Is there a gap in a qutrit chain with the moves 01 ↔ 12, 02 ↔ 10 ↔ 20 and 11 ↔ 21?

Each site of an infinite chain has the states |0⟩, |1⟩, |2⟩, and H = Σhᵢ, where hᵢ acts on 2 consecutive sites as P₁ + P₂ + P₃, with orthogonal projectors on
P₁: 2|01⟩ − 3|12⟩
P₂: 2|02⟩ + |10⟩ + 2|20⟩
P₃: |11⟩ − |21⟩
Bound Δ, the infimum of the positive spectrum over all finite defects and domain walls between zero-energy states.

Lower bounds on the levels εₘ are rounded down.

Up to period 3, the repeating patterns on which no term acts are 0 and 2.

Upper bounds. H maps a finite defect in such patterns only to other shapes and positions of it, and any positive level among these is at least Δ (z is the Bloch phase per step, tried at ±1). A search of hundreds of defects for low levels gave this example:
- …000 1 222… only hops, in steps of 1. On it 13H = 13 − 6z − 6z⁻¹. At z = 1 this is 1/13.

On 3 sites, h₁+h₂ splits the strings on which it acts into connected classes:
001 012 122: [[4,−6,0], [−6,13,−6], [0,−6,9]]/13, eigenvalues 0, 7/13, 19/13
the 12 strings connected to 002: eigenvalues 0 (×5), 0.317, 0.499, 0.575, 1, …
the 10 strings connected to 011: eigenvalues 0, 0.0815, 0.154, 0.369, 0.643, …

Lower bounds. Let εₘ be the least nonzero level of m consecutive terms with open ends. Terms more than 1 apart commute, so their products are ≥ 0, and ‖h‖ ≤ 1. Squaring the block and adding its translates, as Knabe did, then gives Δ ≥ (mεₘ − 1)/(m − 1), which no length below makes positive. A semidefinite program also looks for a γ for which H² − γH splits into positive m-term pieces and positive distant products, so Δ ≥ γ.
m | largest matrix | εₘ ≥ | in the class of | unknowns in the program | γ | seconds
2 | 12 | 0.0814 | 011 | 3 | fails (≈ −0.78) | 0.02
3 | 39 | 0.0198 | 0011 | 76 | fails (≈ −0.21) | 0.05
4 | 120 | 0.0151 | 00011 | 1168 | fails (≈ −0.057) | 1
5 | 363 | 0.00619 | 000011 | – | not run | 0.3

So Δ ≤ 1/13, and none of these lower bounds is positive.